Moment hierarchy for the mixed-spin (1/2, 5/2) Heisenberg model on a bond-depleted simple cubic lattice, J = (0.3, 1, −0.5)

Spins 1/2 (A and C sites) and 5/2 (B sites) sit on an infinite simple cubic lattice with 1/3 of its bonds removed. Its 3D cell has four sites (A, B1, B2, C), and B1(0,−1,−1) is B1 shifted by (0,−1,−1) cells. Each cell's eight bonds form three symmetry classes:
class 1, J₁ = 0.3: A–B1, A–B1(0,−1,−1), A–B2, A–B2(−1,−1,0) (making sheets)
class 2, J₂ = 1: B1–B2(−1,0,0), B1–B2(0,0,1) (making chains)
class 3, J₃ = −0.5: A–C, A–C(−1,0,−1) (making chains)
H = Σ J Sᵢ·Sⱼ counts each bond once, with ħ = 1. Bound the ground-state energy per site, e.

Bounds and proved ranges are rounded outwards (lower ends down, upper ends up). Gaps and percentages come from the printed numbers.

Let c₁, c₂, c₃ be the means of ⟨S·S⟩ over each class. Then e = 0.3 c₁ + 0.5 c₂ − 0.25 c₃. Squares give a first bound. Their four-spin terms cancel by S×S = iS, and an unbonded pair is given its extreme S·S.
Let S be B1's spin, and L₁ the sum over A, A(0,1,1) and L₂ the sum over B2(−1,0,0), B2(0,0,1). For U = −6.5 S − 1.4 L₁ − 2.5 L₂ + iS×(0.6 L₁ + L₂) and V = 16.3 + S·(0.6 L₁ + L₂),
  0 ≤ U†·U + V² = 635.3775 + 43.52 S·L₁ + 72.1 S·L₂ + 5.11 L₁² + 17.5 L₁·L₂ + 15L₂².
On average S·L₁ = 2c₁, S·L₂ = 2c₂, L₁² ≤ 2, L₁·L₂ ≤ 5 and L₂² ≤ 30, so 87.04 c₁ + 144.2 c₂ ≥ −1183.0975.
Multiplying by 0.003447 gives e ≥ −4.07814 + R, with the remainder R = −0.00003 c₁ + 0.00295 c₂ − 0.25 c₃ (rounded away from zero). Since c₁ ≤ 5/4, c₂ ≥ −35/4 and c₃ ≤ 1/4, R ≥ −0.08835. So e ≥ −4.1665.

Any state bounds e from above. These repeat a unit along the given cell vectors, perhaps with commuting or disjoint gates on top, so that interval arithmetic can evaluate them on the infinite lattice.
optimized unit | repeated by | e ≤
eight unentangled spins | (1,1,0) (1,0,1) (0,1,1) | −3.5625 + 10⁻⁶
eight spins with 16 commuting gates exp(−iθSᶻSᶻ), one a bond, in local axes | (1,1,0) (1,0,1) (0,1,1) | −3.8839
four 6-site clusters | (2,0,0) (1,1,2) (0,1,−1) | −3.8795
two 8-site clusters joined by two 4-site and two 2-site gates | (2,0,2) (1,1,0) (0,1,1) | −3.9570

The matrix ⟨P†Q⟩ over any list of operators is positive semidefinite in every state. A ground state averaged over symmetries keeps its energy, so entries can be equated under translations and 16 point operations, and many vanish or coincide by spin symmetries and time reversal. Optimizing over the remaining entries, or moments, is a semidefinite program, whose dual certificate is verified in interval arithmetic. Lists are centred on A, B1 and C, with 1 included, and reach is the sum of an operator's sites' distances from the centre, in bonds. For example, with A, B1, C as sites 0 to 2, the matrix's real part, summed over components, includes
P \ Q | S₀ | S₁ | S₂ | iS₀×S₁ | iS₀×S₂
S₀ | 3/4 | c₁ | c₃ | −c₁ | −c₃
S₁ | c₁ | 35/4 | ⟨S₁·S₂⟩ | c₁ | 0
S₂ | c₃ | ⟨S₁·S₂⟩ | 3/4 | 0 | c₃
iS₀×S₁ | −c₁ | c₁ | 0 | 35/8 − (1/2)c₁ | (1/2)⟨S₁·S₂⟩
iS₀×S₂ | −c₃ | 0 | c₃ | (1/2)⟨S₁·S₂⟩ | 3/8 − (1/2)c₃

rung | operators added (how many at each centre) | moments | e ≥ | relative gap to −3.9570 | uncertified c₁, c₂, c₃ | seconds
1 | Sᵢ to reach 1 (7+5+3) | 11 | −5.3311 | 35% | −2.56, −8.75, 0.75 | <0.1
2 | Sᵢ to reach 4 (121+121+93) | 220 | −5.3311 | 35% | −2.56, −8.75, 0.75 | 0.5
3 | Sᵢ·Sⱼ on bonds to reach 3 (20+20+12) | 272 | −4.9004 | 24% | −1.54, −8.75, 0.25 | 0.6
4 | Sᵢ×Sⱼ on bonds to reach 3 (20+20+12) | 368 | −4.0442 | 2.2% | −1.21, −7.24, 0.24 | 1
5 | rank-2 SᵢSⱼ on bonds to reach 3 (20+20+12) | 368 | −4.0442 | 2.2% | −1.21, −7.24, 0.24 | 1
6 | products of spins two steps apart to reach 2 (87+66+33) | 734 | −4.0216 | 1.6% | −1.20, −7.20, 0.24 | 2
7 | three-spin products to reach 2 (60+24+4) | 1329 | −4.0192 | 1.6% | −1.20, −7.20, 0.24 | 4
8 | Sᵢ to reach 5 (223+219+179); Sᵢ·Sⱼ on bonds to reach 5 (74+68+38); Sᵢ×Sⱼ on bonds to reach 5 (74+68+38); rank-2 SᵢSⱼ on bonds to reach 5 (74+68+38); three-spin products to reach 3 (116+88+44) | 3959 | −4.0078 | 1.3% | −1.19, −7.18, 0.24 | 47
Rank 2 is the symmetric traceless part of the tensor product, and pairs two steps apart get all three products. Three-spin products live on connected triples, as Sᵢ(Sⱼ·Sₖ) and Sᵢ·(Sⱼ×Sₖ). The levels of a two-arm star require 2c₂ ≥ −15, but rungs 1, 2 and 3 have −17.50, −17.50 and −17.50. Rung 4 has −14.48. Here and below, a list inherits the bound of any list that it contains, where that is higher than its own solve gave.

Starting from rung 7's −4.0192, each group of operators is either dropped or extended by one shell, and the extensions' gains were used to choose rung 8:
operators | e ≥ if dropped | next reach (how many) | moments | e ≥ if extended
Sᵢ | −4.1271 | 5 (223+219+179) | 2174 | −4.0161
Sᵢ·Sⱼ on bonds | −4.0264 | 5 (74+68+38) | 1658 | −4.0190
Sᵢ×Sⱼ on bonds | −4.0506 | 5 (74+68+38) | 1970 | −4.0159
rank-2 SᵢSⱼ on bonds | −4.0192 | 5 (74+68+38) | 2299 | −4.0192
products of spins two steps apart | −4.0368 | not run | – | –
three-spin products | −4.0216 | 3 (116+88+44) | 1965 | −4.0167
Dropping Sᵢ costs most, 0.1079 or 173% of that rung's gap. Of the extensions that were run, that of Sᵢ×Sⱼ on bonds gains most, 0.0033 or 5.3% of that rung's gap. Adding Sᵢ·Sⱼ on bonds gained 0.4307 at first, but only 0.0072 of that is lost by dropping them now.

Rung 8 raises the −4.1665 worked out above to −4.0078, with a separate certificate that isn't printed. So −4.0078 ≤ e ≤ −3.9570, which is 0.3945 to 0.4453 below the unentangled state's −3.5625. Quantum Monte Carlo on 864 sites at temperature 1/20 gives an uncertified −3.9881 ± 0.0009, 39% of the way from the lower bound to the upper. Minimizing and maximizing a mean under rung 7 and e ≤ −3.9570 bounds it too.
symmetry-averaged mean | rung 8, uncertified | best trial state | proved range
c₁ | −1.193 | −1.146 | −1.331 to −0.856
c₂ | −7.178 | −7.102 | −7.277 to −6.996
c₃ | 0.243 | 0.249 | ≥ −0.017
S·S on A–B1(1,0,0) (2 steps) | 1.105 | not run | 0.798 to 1.215
S·S on A–A(1,1,0) (2 steps) | 0.240 | not run | ≥ 0.005
S·S on A–A(1,0,0) (3 steps) | −0.252 | not run | −0.334 to −0.012 (valid, but the solve stopped short)
S·S on A–B1(1,1,0) (3 steps) | −1.056 | not run | not run
S·S on A–C(−1,0,0) (4 steps) | −0.255 | not run | not run

At other values of J₁, rung 7 and a state with commuting gates, its repeating unit and angles chosen afresh for each row, give these bounds, beside the rung's uncertified means:
J₁ | e ≥ | e ≤ | relative gap | c₁ | c₂ | c₃ | S·S on A–B1(1,0,0)
−0.3 | −4.0015 | −3.8713 | 3.4% | 1.10 | −7.22 | 0.25 | −1.14
−0.1 | −3.7896 | −3.6335 | 4.3% | 0.98 | −7.26 | 0.25 | −1.00
0.1 | −3.7916 | −3.6354 | 4.3% | −1.03 | −7.25 | 0.25 | 0.99
0.5 | −4.2648 | −4.1383 | 3.1% | −1.25 | −7.16 | 0.24 | 1.13
0.7 | −4.5175 | −4.3961 | 2.8% | −1.27 | −7.13 | 0.24 | 1.15
1.1 | −5.0336 | −4.9177 | 2.4% | −1.30 | −7.08 | 0.24 | 1.16